Glauber dynamics of the hard-core gas on the centred square lattice

Every site of the centred square lattice (each corner site has 4 axial bonds and 4 diagonal bonds; each centre site has 4 diagonal bonds) has a particle (●) or none (○). A configuration's weight has a factor 0 per bond with both ends occupied, 1/4 per particle on corner sites and 2/3 per particle on centre sites. At rate 1 each site is redrawn given the rest. Bound the generator's least nonzero decay rate Δ, for all large periodic systems whose sides are multiples of 6 cells.

All bounds and ranges are rounded outwards (lower limits down, upper ones up). The percentage width comes from the printed bounds.

Dobrushin's bound. A one-site difference between two coupled copies heals at rate 1. It spreads to a neighbour no faster than its influence, the total variation by which it changes that neighbour's law. So Δ ≥ 1 − Σ influence. Throughout, outside neighbours are treated as independent, even if shared or adjacent, which only adds cases. A site's law, as one neighbour (the partner) changes, with one row for each value of its odds:
other neighbours | odds ●:○ without the partner | P(●) if the partner is ●, ○ | influence
corner site, axial bond:
axial ●●●, diagonal ●●●● | 0:1 | 0, 0 | 0
axial ○○○, diagonal ○○○○ | 1:4 | 0, 1/5 | 1/5
corner site, diagonal bond:
axial ●●●●, diagonal ●●● | 0:1 | 0, 0 | 0
axial ○○○○, diagonal ○○○ | 1:4 | 0, 1/5 | 1/5
centre site, diagonal bond:
diagonal ●●● | 0:1 | 0, 0 | 0
diagonal ○○○ | 2:3 | 0, 2/5 | 2/5
Here weighting corner and centre sites 2:1 multiplies each term by the neighbour's weight over the site's, and 1 − max(4·1/5 + 2·2/5, 8·1/5) is −3/5, so it fails.

Pairs. Minus the generator is a sum H of projectors hₓ = 1 − (conditional average over site x), which commute unless adjacent, so H² ≥ H + Σ{h,h′} over bonds. Also {h,h′} ≥ −c(th + h′/t) for any t > 0, with c the two sites' maximal correlation given the rest. The largest distinct values:
bond | their odds without each other | joint weights | c²
axial | 1:4, 1:4 | [[0,1], [1,4]] | 1²/(1·5·1·5) = 1/25
diagonal | 1:4, 2:3 | [[0,3], [8,12]] | 24²/(3·20·8·15) = 2/25
So c ≤ 1/5 on axial bonds and 0.2829 on diagonal bonds. Then weighting corner and centre sites 7:5 multiplies each term by the neighbour's weight over the site's, and 1 − max(4·1/5 + (20/7)·0.2829, (28/5)·0.2829) is about −0.61, so it fails.

Clusters. A semidefinite program shares the products in H² among the bonds and the connected sets of k sites, so that each set's Σb{h,h′} + Σah is ≥ 0 for every boundary. Then Δ ≥ 1 − Σa, summed over the sets that contain a site.
k | shapes | boundary cases | Δ ≥ (each a constant) | Δ ≥ (each a depends on the neighbours) | unknowns in the latter | seconds
2 | 2 | 5 | fails (≈ −0.60) | fails (≈ −0.60) | 3 | 0.01
3 | 5 | 32 | 0.199 | 0.199 | 25 | 0.04
4 | 14 | 158 | 0.266 | 0.266 | 102 | 0.2
Without the positive products of non-neighbours, k = 4 gives 0.199.

Upper bound. Δ ≤ ⟨H²⟩/⟨H⟩ for any test function. Take Σεₓuₓ, with u = 1, 0 on ●, ○ and ε changing sign across diagonal bonds only, of size 3:2 on corner and centre sites. With dₓ = hₓuₓ, the ratio is 1 + 2Σ_bonds Re(ε*ε′)⟨dd′⟩/Σ_sites |ε|²⟨d²⟩. Each average lies between its extremes over all boundary conditions of a surrounding patch:
patch | ⟨d²⟩ corner | ⟨d²⟩ centre | ⟨dd′⟩ axial | ⟨dd′⟩ diagonal | Δ ≤
14 sites (0.09 s) | 0.0176 to 0.0347 | 0.169 to 0.234 | 0.001 to 0.0123 | 0.0062 to 0.0128 | 1.00
20 sites (1 s) | 0.0176 to 0.0312 | 0.195 to 0.221 | 0.00104 to 0.00242 | 0.0067 to 0.0119 | 0.799
Where the ranges allow a ratio of 1 or more, the bound comes from u on a single site, whose ratio is exactly 1. Per cell, the last is 1 + (36·0.00242 − 48·0.0067)/(9·0.0312 + 4·0.221). So 0.266 ≤ Δ ≤ 0.799, a width of 67% of the upper bound.